Glauber dynamics of the Blume–Capel model on the diamond lattice

Every site of the diamond lattice (each site has 4 neighbours) has a spin +, 0 or −. A configuration's weight has a factor 3/2 per bond that is ++ or −− (its inverse if +−). At rate 1 each site is redrawn given the rest. Bound the generator's least nonzero decay rate Δ, for all large periodic systems whose sides are multiples of 6 cells.

All bounds and ranges are rounded outwards (lower limits down, upper ones up). The percentage width comes from the printed bounds.

Dobrushin's bound. A one-site difference between two coupled copies heals at rate 1. It spreads to a neighbour no faster than its influence, the total variation by which it changes that neighbour's law. So Δ ≥ 1 − Σ influence. Throughout, outside neighbours are treated as independent, even if shared or adjacent, which only adds cases. A site's law, as one neighbour (the partner) changes, with one row for each value of its odds, up to symmetry:
other neighbours | odds +:0:− without the partner | odds if the partner is +, 0, − | influence (decimals rounded up)
+0− | 1:1:1 | 9:6:4, 1:1:1, 4:6:9 | 5/19
++− | 9:6:4 | 81:36:16, 9:6:4, 1:1:1 | 110/399
++0 | 81:36:16 | 729:216:64, 81:36:16, 9:6:4 | 0.2489
+++ | 729:216:64 | 6561:1296:256, 729:216:64, 81:36:16 | 1620/8113
Here 1 − (4·110/399) is about −0.10, so it fails.

Pairs. Minus the generator is a sum H of projectors hₓ = 1 − (conditional average over site x), which commute unless adjacent, so H² ≥ H + Σ{h,h′} over bonds. Also {h,h′} ≥ −c(h + h′), with c the two sites' maximal correlation given the rest. The largest distinct values:
their odds without each other | joint weights | c²
81:36:16, 1:1:1 | [[729,486,324], [216,216,216], [64,96,144]] | 0.0520
81:36:16, 4:6:9 | [[729,729,729], [216,324,486], [64,144,324]] | 0.0501
9:6:4, 9:6:4 | [[81,36,16], [36,24,16], [16,16,16]] | 0.0585
9:6:4, 1:1:1 | [[81,54,36], [36,36,36], [16,24,36]] | 0.0643
9:6:4, 4:6:9 | [[81,81,81], [36,54,81], [16,36,81]] | 0.0608
1:1:1, 1:1:1 | [[9,6,4], [6,6,6], [4,6,9]] | 25/361
So c ≤ 5/19. Then 1 − (4·5/19) is −1/19, so it fails.

The coefficient of h may depend on the other sites, which h leaves alone. An exact check shows {h,h′} + ah + a′h′ ≥ 0 with these a, listed by the site's odds without its partner, for partner +, 0, −:
729:216:64 → 0.244, 0.177, 0.141; 81:36:16 → 0.266, 0.209, 0.193; 9:6:4 → 0.278, 0.233, 0.244; 16:36:81 → 0.193, 0.209, 0.266; 64:216:729 → 0.141, 0.177, 0.244; 1:1:1 → 0.274, 0.244, 0.274; 4:6:9 → 0.244, 0.233, 0.278
Over its bonds, a site's a add up, for example, to 0.193 + 0.233 + 2·0.274 = 0.974 amid ++0−; 2·0.244 + 2·0.244 = 0.976 amid ++−−; 3·0.233 + 0.274 = 0.973 amid +000; 0.244 + 2·0.244 + 0.244 = 0.976 amid +00−; 0.193 + 2·0.274 + 0.233 = 0.974 amid +0−−; 4·0.244 = 0.976 amid 0000; 0.274 + 3·0.233 = 0.973 amid 000−. The largest possible sum is 0.976, so Δ ≥ 0.024.

Clusters. A semidefinite program shares the products in H² among the bonds and the connected sets of k sites, so that each set's Σb{h,h′} + Σah is ≥ 0 for every boundary. Then Δ ≥ 1 − Σa, summed over the sets that contain a site.
k | shapes | boundary cases | Δ ≥ (each a constant) | Δ ≥ (each a depends on the neighbours) | unknowns in the latter | seconds
2 | 1 | 28 | fails (≈ −0.053) | 0.0277 | 21 | 0.05
3 | 1 | 168 | fails (≈ −0.026) | 0.0524 | 74 | 2
Without the positive products of non-neighbours, k = 3 gives 0.0465.

Upper bound. Δ ≤ ⟨H²⟩/⟨H⟩ for any test function. Take Σεₓuₓ, with u = 1, 0, −1 on +, 0, − and ε of one sign. With dₓ = hₓuₓ, the ratio is 1 + 2Σ_bonds Re(ε*ε′)⟨dd′⟩/Σ_sites |ε|²⟨d²⟩. Each average lies between its extremes over all boundary conditions of a surrounding patch:
patch | ⟨d²⟩ | ⟨dd′⟩ | Δ ≤
8 sites (0.03 s) | 0.383 to 0.588 | −0.135 to −0.068 | 0.538
10 sites (0.6 s) | 0.393 to 0.585 | −0.135 to −0.07 | 0.522
Per cell, the last is 1 + (−8·0.07)/(2·0.585). So 0.0524 ≤ Δ ≤ 0.522, a width of 90% of the upper bound.